Anticommuting sets for the transverse-field Ising model on an open chain of four sites

Each site has a spin ½ with Pauli matrices X, Y, Z, and a string is a product of these. Enclose the lowest eigenvalue E₀ of
  (a) H = 2Z₁Z₂ + Z₂Z₃ + 2Z₃Z₄ − 4X₁ − 4X₂ − 4X₃ − 4X₄
  (b) H = −2Z₁Z₂ + Z₂Z₃ − 2Z₃Z₄ − 4X₁ − 5X₂ − 5X₃ − 4X₄

Bounds are rounded outwards (lower ones down, upper ones up). Percentages come from the rounded numbers as printed.

(a) Giving each term its own lowest eigenvalue, E₀ ≥ −21. These terms anticommute:
  Z₁Z₂ with X₁, X₂
  Z₂Z₃ with X₂, X₃
  Z₃Z₄ with X₃, X₄
A sum Σ aP of mutually anticommuting strings squares to Σ a², so it is at least −√(Σ a²). Splitting the terms into such groups,
  −4X₂ + 2Z₁Z₂ ≥ −√(16 + 4) = −2√5
  −4X₃ + Z₂Z₃ ≥ −√(16 + 1) = −√17
  −4X₄ + 2Z₃Z₄ ≥ −√(16 + 4) = −2√5
  −4X₁ ≥ −4
and E₀ ≥ −4 − 4√5 − √17 ≥ −17.0674.

Putting a = ⟨P⟩ gives Σ⟨P⟩² ≤ 1 on any such set. These inequalities can be added with weights, even where the sets overlap. The weighted sets
  2 × {Z₁Z₂, X₁}
  1 × {Z₁Z₂, X₂}
  1 × {Z₂Z₃, X₂}
  1 × {Z₂Z₃, X₃}
  1 × {Z₃Z₄, X₃}
  2 × {Z₃Z₄, X₄}
add up to 3⟨Z₁Z₂⟩² + 2⟨Z₂Z₃⟩² + 3⟨Z₃Z₄⟩² + 2⟨X₁⟩² + 2⟨X₂⟩² + 2⟨X₃⟩² + 2⟨X₄⟩² ≤ 8. By Cauchy–Schwarz, with each squared coupling divided by its coefficient in that sum,
  ⟨H⟩² ≤ 8·(4/3 + 1/2 + 4/3 + 16/2 + 16/2 + 16/2 + 16/2) = 844/3,
so E₀ ≥ −16.7730.

For an upper bound, take these blocks side by side (unnormalized, with Z = 1 on ↑):
  3|↑↑⟩ + 4|↑↓⟩ + 4|↓↑⟩ + 3|↓↓⟩ on sites 1 and 2, with ⟨X₁⟩ = ⟨X₂⟩ = 24/25, ⟨Z₂⟩ = 0, ⟨Z₁Z₂⟩ = −7/25
  3|↑↑⟩ + 4|↑↓⟩ + 4|↓↑⟩ + 3|↓↓⟩ on sites 3 and 4, with ⟨X₃⟩ = ⟨X₄⟩ = 24/25, ⟨Z₃⟩ = 0, ⟨Z₃Z₄⟩ = −7/25
A term's mean is the product of its parts' means in the blocks. This gives ⟨H⟩ = 2·(−7/25) + 2·(−7/25) − 4·(24/25) − 4·(24/25) − 4·(24/25) − 4·(24/25) = −16.48.

Hence −16.7730 ≤ E₀ ≤ −16.48, a gap of 1.8% of the trial energy's depth below the spectrum's mean (at 0). Numerically (uncertified) E₀ ≈ −16.5586, so the lower bound has 73% of the slack. In the numerical ground state the sets have Σ⟨P⟩² ≈ 1.00, 0.98, 0.94, 0.94, 0.98, 1.00. Equality in the bound would need, among other things, ⟨Z₁Z₂⟩ ≈ −0.32, ⟨Z₃Z₄⟩ ≈ −0.32 and ⟨Z₂Z₃⟩ ≈ −0.24, where that state has −0.24, −0.24 and −0.13.

(b) Term by term, E₀ ≥ −23. Grouping the terms,
  −5X₂ − 2Z₁Z₂ ≥ −√(25 + 4) = −√29
  −5X₃ + Z₂Z₃ ≥ −√(25 + 1) = −√26
  −4X₄ − 2Z₃Z₄ ≥ −√(16 + 4) = −2√5
  −4X₁ ≥ −4
and E₀ ≥ −4 − 2√5 − √26 − √29 ≥ −18.9564.

The weighted sets
  4 × {Z₁Z₂, X₁}
  3 × {Z₁Z₂, X₂}
  2 × {Z₂Z₃, X₂}
  2 × {Z₂Z₃, X₃}
  3 × {Z₃Z₄, X₃}
  4 × {Z₃Z₄, X₄}
add up to 7⟨Z₁Z₂⟩² + 4⟨Z₂Z₃⟩² + 7⟨Z₃Z₄⟩² + 4⟨X₁⟩² + 5⟨X₂⟩² + 5⟨X₃⟩² + 4⟨X₄⟩² ≤ 18. By Cauchy–Schwarz,
  ⟨H⟩² ≤ 18·(4/7 + 1/4 + 4/7 + 16/4 + 25/5 + 25/5 + 16/4) = 4887/14,
so E₀ ≥ −18.6835.

For an upper bound, take these blocks side by side:
  5|↑↑⟩ + 4|↑↓⟩ + 4|↓↑⟩ + 5|↓↓⟩ on sites 1 and 2, with ⟨X₁⟩ = ⟨X₂⟩ = 40/41, ⟨Z₂⟩ = 0, ⟨Z₁Z₂⟩ = 9/41
  5|↑↑⟩ + 4|↑↓⟩ + 4|↓↑⟩ + 5|↓↓⟩ on sites 3 and 4, with ⟨X₃⟩ = ⟨X₄⟩ = 40/41, ⟨Z₃⟩ = 0, ⟨Z₃Z₄⟩ = 9/41
This gives ⟨H⟩ = −2·(9/41) − 2·(9/41) − 4·(40/41) − 5·(40/41) − 5·(40/41) − 4·(40/41) = −756/41 ≤ −18.4390.

Hence −18.6835 ≤ E₀ ≤ −18.4390, a gap of 1.3% of the trial energy's depth below the spectrum's mean (at 0). Numerically E₀ ≈ −18.4916, so the lower bound has 78% of the slack. In the ground state the sets have Σ⟨P⟩² ≈ 1.00, 0.99, 0.95, 0.95, 0.99, 1.00. Equality in the bound would need, among other things, ⟨Z₂Z₃⟩ ≈ −0.24, ⟨Z₁Z₂⟩ ≈ 0.28 and ⟨Z₃Z₄⟩ ≈ 0.28, where that state has −0.10, 0.22 and 0.22.